Counting the bound states of the soft-core van der Waals potential

In the continuum in three dimensions, H = −∇² + V(r) (ħ = 1, mass ½), with V(r) = −200/(1 + r⁶). For E = 0, −70 and −120, limit the number N(ℓ) of levels below E with angular momentum ℓ, and the total Σ(2ℓ + 1)N(ℓ).

Limits and their constants are rounded outwards to the digits shown (lower ones down, upper ones up), before being turned into whole counts. The tables' limits and the percentages come from the printed numbers.

In t = ln r, N(ℓ) counts the levels of −d²/dt² − q below −λ², where λ = ℓ + ½ and q = r²(E − V). At E = 0, q = 200r²/(1 + r⁶), which peaks at r ≈ 0.89. As q ≤ 105.83 ≤ 10.5², only ℓ ≤ 9 can count (Hardy). Each nodal interval needs its own share of ∫q₊^p dt, where q₊ = max(q, 0) (Bargmann for p = 1, otherwise Glaser–Martin–Grosse–Thirring):
∫q₊ dt ≈ 120.92, times 1/2, gives N ≤ 60.46/λ
∫q₊² dt ≈ 8061.3, times 3/16, gives N ≤ 1512/λ³
∫q₊⁴ dt ≈ 5.9714×10⁷, times 945/8192, gives N ≤ 6889000/λ⁷
∫√q₊ dt ≈ 19.830, times 2/π, gives N ≤ 12.63, as V is monotonic (Calogero–Cohn)
Solvable wells in t, with y ∝ r^b, give both limits. Pöschl and Teller's c + Ay/(1 + y)² has ⌈(√(A + b²/4) − 2√(λ² − c))/b − ½⌉ levels. A negative count means none. Interval arithmetic proves:
(a) Aimed at ℓ = 6, y = (r/0.86)^(5/2) allows q ≥ −81.45 + 720y/(1 + y)², so N ≥ ⌈10.244 − 4√(λ² + 81.45)/5⌉.
(b) Aimed at ℓ = 0, y = (r/0.84)⁴ allows q ≥ −0.13 + 400y/(1 + y)², so N ≥ ⌈4.524 − √(λ² + 0.13)/2⌉.
(c) Aimed at ℓ = 6, y = (r/0.86)⁴ allows q ≤ 16.82 + 364y/(1 + y)², so N ≤ ⌈4.296 − √(λ² − 16.82)/2⌉ for λ² > 16.82.
(d) Aimed at ℓ = 0, y = (r/0.81)^(5/2) allows q ≤ 0.09 + 440y/(1 + y)², so N ≤ ⌈7.906 − 4√(λ² − 0.09)/5⌉.
The table has the three integral limits that depend on λ, which are to be rounded down, and the lettered ones, which are to be rounded up. Then come the range that all the limits prove, Calogero and Cohn's included, and the true N from a validated node count.
ℓ | p=1 | p=2 | p=4 | (a) | (b) | (c) | (d) | proved | N
0 | 120.92 | 12100 | 882000000 | 3.01 | 4.21 | none | 7.59 | 5–8 | 6
1 | 40.4 | 448 | 404000 | 2.92 | 3.75 | none | 6.74 | 4–7 | 5
2 | 24.2 | 96.8 | 11300 | 2.75 | 3.26 | none | 5.93 | 4–6 | 5
3 | 17.3 | 35.3 | 1080 | 2.50 | 2.76 | none | 5.12 | 3–6 | 4
4 | 13.5 | 16.6 | 185 | 2.17 | 2.26 | 3.37 | 4.32 | 3–4 | 3
5 | 10.993 | 9.09 | 45.3 | 1.78 | 1.76 | 2.47 | 3.52 | 2–3 | 3
6 | 9.31 | 5.51 | 14.1 | 1.34 | 1.26 | 1.78 | 2.72 | 2 | 2
7 | 8.07 | 3.59 | 5.17 | 0.85 | 0.76 | 1.16 | 1.92 | 1–2 | 1
8 | 7.12 | 2.47 | 2.15 | 0.32 | 0.27 | 0.58 | 1.12 | 1 | 1
9 | 6.37 | 1.77 | 0.99 | −0.24 | −0.23 | 0.02 | 0.31 | 0 | 0
The total, 192, is bracketed by 5 + 12 + 20 + 21 + 27 + 22 + 26 + 15 + 17 = 165 and 8 + 21 + 30 + 42 + 36 + 33 + 26 + 30 + 17 = 243. For ℓ ≤ 9, Bargmann alone allows 1176, and all the integrals 543. Numerically, as λ rises from ½, N drops at λ ≈ 1.1271, 2.5638, 4.0917, 5.7246, 7.4762 and 9.3569. These have Σλ ≈ 30.3403 and Σλ³ ≈ 1511.47, which are 50% and 99.96% of their Lieb–Thirring limits, 60.46 and 1512.

At E = −70, q = 200r²/(1 + r⁶) − 70r², which peaks at r ≈ 0.78 and vanishes at 1.11. As q ≤ 56.74 ≤ 8.5², only ℓ ≤ 7 can count. The integrals are about 50.198, 1852.6, 4026800 and 10.802, so N ≤ 25.10/λ, 347.4/λ³, 464600/λ⁷ and 6.88.
Morse's c + A(2y − y²) has ⌈(√A − √(λ² − c))/|b| − ½⌉ levels.
(a) Aimed at ℓ = 0, y = (r/0.78)² allows q ≥ −0.15 + 42(2y − y²), so N ≥ ⌈2.740 − √(λ² + 0.15)/2⌉.
(b) Aimed at ℓ = 5, y = (r/0.74)⁶ allows q ≤ 18.37 + 172y/(1 + y)², so N ≤ ⌈1.743 − √(λ² − 18.37)/3⌉ for λ² > 18.37.
(c) Aimed at ℓ = 0, y = (r/0.6)³ allows q ≤ 0.19 + 288y/(1 + y)², so N ≤ ⌈5.179 − 2√(λ² − 0.19)/3⌉.
ℓ | p=1 | p=2 | p=4 | (a) | (b) | (c) | proved | N
0 | 50.2 | 2780 | 59500000 | 2.42 | none | 5.02 | 3–6 | 3
1 | 16.8 | 103 | 27200 | 1.96 | none | 4.23 | 2–5 | 3
2 | 10.1 | 22.3 | 762 | 1.47 | none | 3.54 | 2–4 | 2
3 | 7.18 | 8.11 | 72.3 | 0.97 | none | 2.87 | 1–3 | 2
4 | 5.58 | 3.82 | 12.5 | 0.48 | 1.29 | 2.20 | 1–2 | 1
5 | 4.57 | 2.09 | 3.06 | −0.02 | 0.60 | 1.53 | 0–1 | 1
6 | 3.87 | 1.27 | 0.95 | −0.52 | 0.12 | 0.86 | 0 | 0
7 | 3.35 | 0.83 | 0.35 | −1.02 | −0.30 | 0.19 | 0 | 0
The total, 56, is bracketed by 3 + 6 + 10 + 7 + 9 = 35 and 6 + 15 + 20 + 21 + 18 + 11 = 91.

At E = −120, q = 40r²(5/(1 + r⁶) − 3), which peaks at r ≈ 0.70 and vanishes at 0.935. As q ≤ 28.9 ≤ 5.5², only ℓ ≤ 4 can count. The integrals are about 24.207, 450.10, 252050 and 7.4022, so N ≤ 12.11/λ, 84.40/λ³, 29080/λ⁷ and 4.72.
(a) Aimed at ℓ = 0, y = (r/0.7)^(5/2) allows q ≥ 28(2y − y²), so N ≥ ⌈1.616 − 2λ/5⌉.
(b) Aimed at ℓ = 3, y = (r/0.66)⁶ allows q ≤ 8.57 + 92y/(1 + y)², so N ≤ ⌈1.175 − √(λ² − 8.57)/3⌉ for λ² > 8.57.
(c) Aimed at ℓ = 0, y = (r/0.57)³ allows q ≤ 0.16 + 132y/(1 + y)², so N ≤ ⌈3.363 − 2√(λ² − 0.16)/3⌉.
ℓ | p=1 | p=2 | p=4 | (a) | (b) | (c) | proved | N
0 | 24.3 | 676 | 3730000 | 1.41 | none | 3.17 | 2–4 | 2
1 | 8.08 | 25.1 | 1710 | 1.01 | none | 2.40 | 2–3 | 2
2 | 4.85 | 5.41 | 47.7 | 0.61 | none | 1.72 | 1–2 | 1
3 | 3.46 | 1.97 | 4.52 | 0.21 | 0.54 | 1.05 | 1 | 1
4 | 2.70 | 0.93 | 0.78 | −0.19 | 0.04 | 0.38 | 0 | 0
The total, 20, is bracketed by 2 + 6 + 5 + 7 = 20 and 4 + 9 + 10 + 7 = 30.